A trapped atom with Weyl spin–orbit coupling

A spin-½ particle in three continuum dimensions has H = ½p² + ½r² + 2σ·p − 0.2σ·L, with Pauli matrices σ and ħ = m = 1. Enclose E, the second level of total angular momentum J = 5/2.

Bounds, including intermediate ones, are rounded outwards (lower ones down, upper ones up). Relative gaps and percentages come from the printed numbers.

The oscillator states (n, ℓ) in this sector have ℓ = 2 or 3, and energy 2n + ℓ + 3/2. On them σ·L = 2 and −4. The term in σ·p joins (n, 2) to (n, 3), with the squared element 4(n + 7/2), and (n, 3) to (n + 1, 2), with 4(n + 1). The sector is a chain with energies aᵢ and bonds bᵢ from i to i + 1:
i | n, ℓ | aᵢ | bᵢ²
0 | 0, 2 | 3.1 | 14
1 | 0, 3 | 5.3 | 4
2 | 1, 2 | 5.1 | 18
3 | 1, 3 | 7.3 | 8
4 | 2, 2 | 7.1 | 22
5 | 2, 3 | 9.3 | 12
6 | 3, 2 | 9.1 | 26
7 | 3, 3 | 11.3 | 16
8 | 4, 2 | 11.1 | 30
9 | 4, 3 | 13.3 | 20
10 | 5, 2 | 13.1 | 34
11 | 5, 3 | 15.3 | 24
12 | 6, 2 | 15.1 | 38
13 | 6, 3 | 17.3 | 28

Cutting the chain gives upper bounds. For lower bounds, Cauchy–Schwarz trades each bond b of the tail for shifts −w and −b²/w of its two sites. If the tail then stays above ε, there are at most as many levels below ε as negative pivots dᵢ = aᵢ − ε − bᵢ²/dᵢ₊₁.

Keep 6 sites, with w alternating between 2.6 and 3.4 from b₅ on. Site 6 becomes 9.1 − 3.4 − 12/2.6 ≥ 1.08, and site 7 becomes 11.3 − 2.6 − 26/3.4 ≥ 1.05. Every two sites these rise by 0.46 and 0.82. At ε = 0.93:
  d₅ = 8.37 − 2.6 ≈ 5.77
  d₄ = 6.17 − 22/5.77 ≈ 2.357
  d₃ = 6.37 − 8/2.357 ≈ 2.976
  d₂ = 4.17 − 18/2.976 ≈ −1.88
  d₁ = 4.37 + 4/1.88 ≈ 6.50
  d₀ = 2.17 − 14/6.50 ≈ 0.016
With one negative pivot, E ≥ 0.93. The plain cut at ε = 1.22 has
  d₅ = 8.08
  d₄ = 5.88 − 22/8.08 ≈ 3.1572277
  d₃ = 6.08 − 8/3.1572277 ≈ 3.546131
  d₂ = 3.88 − 18/3.546131 ≈ −1.19595
  d₁ = 4.08 + 4/1.19595 ≈ 7.4246
  d₀ = 1.88 − 14/7.4246 ≈ −0.0056
With two negative pivots, E ≤ 1.22.

Keep 12 sites, with w alternating between 2.1 and 2.7 from b₁₁ on. Site 12 becomes 15.1 − 2.7 − 24/2.1 ≥ 0.97142, and site 13 becomes 17.3 − 2.1 − 38/2.7 ≥ 1.12592. Every two sites these rise by 0.095 and 0.52. At ε = 0.96137:
  d₁₁ = 14.33863 − 2.1 ≈ 12.23863
  d₁₀ = 12.13863 − 34/12.23863 ≈ 9.36054128
  d₉ = 12.33863 − 20/9.36054128 ≈ 10.20200142
  d₈ = 10.13863 − 30/10.20200142 ≈ 7.19803053
  d₇ = 10.33863 − 16/7.19803053 ≈ 8.11579975
  d₆ = 8.13863 − 26/8.11579975 ≈ 4.935002409
  d₅ = 8.33863 − 12/4.935002409 ≈ 5.90702024
  d₄ = 6.13863 − 22/5.90702024 ≈ 2.41424798
  d₃ = 6.33863 − 8/2.41424798 ≈ 3.02496874
  d₂ = 4.13863 − 18/3.02496874 ≈ −1.8118447
  d₁ = 4.33863 + 4/1.8118447 ≈ 6.5463247
  d₀ = 2.13863 − 14/6.5463247 ≈ 0.000025
With one negative pivot, E ≥ 0.96137. The plain cut at ε = 0.96160 has
  d₁₁ = 14.3384
  d₁₀ = 12.1384 − 34/14.3384 ≈ 9.7671452
  d₉ = 12.3384 − 20/9.7671452 ≈ 10.29071876
  d₈ = 10.1384 − 30/10.29071876 ≈ 7.22315174
  d₇ = 10.3384 − 16/7.22315174 ≈ 8.12330047
  d₆ = 8.1384 − 26/8.12330047 ≈ 4.93773051
  d₅ = 8.3384 − 12/4.93773051 ≈ 5.90813371
  d₄ = 6.1384 − 22/5.90813371 ≈ 2.414719887
  d₃ = 6.3384 − 8/2.414719887 ≈ 3.02538633
  d₂ = 4.1384 − 18/3.02538633 ≈ −1.8112534
  d₁ = 4.3384 + 4/1.8112534 ≈ 6.546815
  d₀ = 2.1384 − 14/6.546815 ≈ −0.000044
With two negative pivots, E ≤ 0.96160.

In exact arithmetic, with gaps relative to the oscillator energy 1:
sites | first w | lower | upper | relative gap | seconds
2 | 2.3 | −0.2 | 8.2 | 8.4 | 0.03
3 | 4.2 | 0.1 | 4.7 | 4.6 | 0.03
4 | 3.2 | 0.5 | 2.1 | 1.6 | 0.03
5 | 4 | 0.87 | 1.60 | 0.73 | 0.04
6 | 2.6 | 0.93 | 1.22 | 0.29 | 0.04
8 | 2.3 | 0.959 | 1.004 | 0.045 | 0.03
10 | 2.2 | 0.9612 | 0.9654 | 0.0042 | 0.04
12 | 2.1 | 0.96137 | 0.96160 | 2.3e-4 | 0.04
15 | 2.6 | 0.9613764 | 0.9613779 | 1.5e-6 | 0.03
18 | 2.1 | 0.9613764281 | 0.9613764316 | 3.5e-9 | 0.04

The eigenstate's weights on sites 0 to 11 are about 0.2091, 0.0683, 0.0832, 0.1638, 0.2248, 0.1417, 0.0698, 0.0276, 0.0085, 0.0025, 5.6e-4 and 1.3e-4 (uncertified). Second-order perturbation theory from site 2 gives 5.1 − 4/0.2 − 18/2.2 ≈ −23.082, which is below the best lower bound by 2400% of 1.

The lowest level at four values of J:
J | without σ·p | lower | upper
1/2 | 1.5 | −1.13965 | −1.13964
3/2 | 2.3 | −0.80187 | −0.80186
5/2 | 3.1 | −0.36876 | −0.36875
7/2 | 3.9 | 0.12512 | 0.12513
Of these, J = 1/2 is the lowest.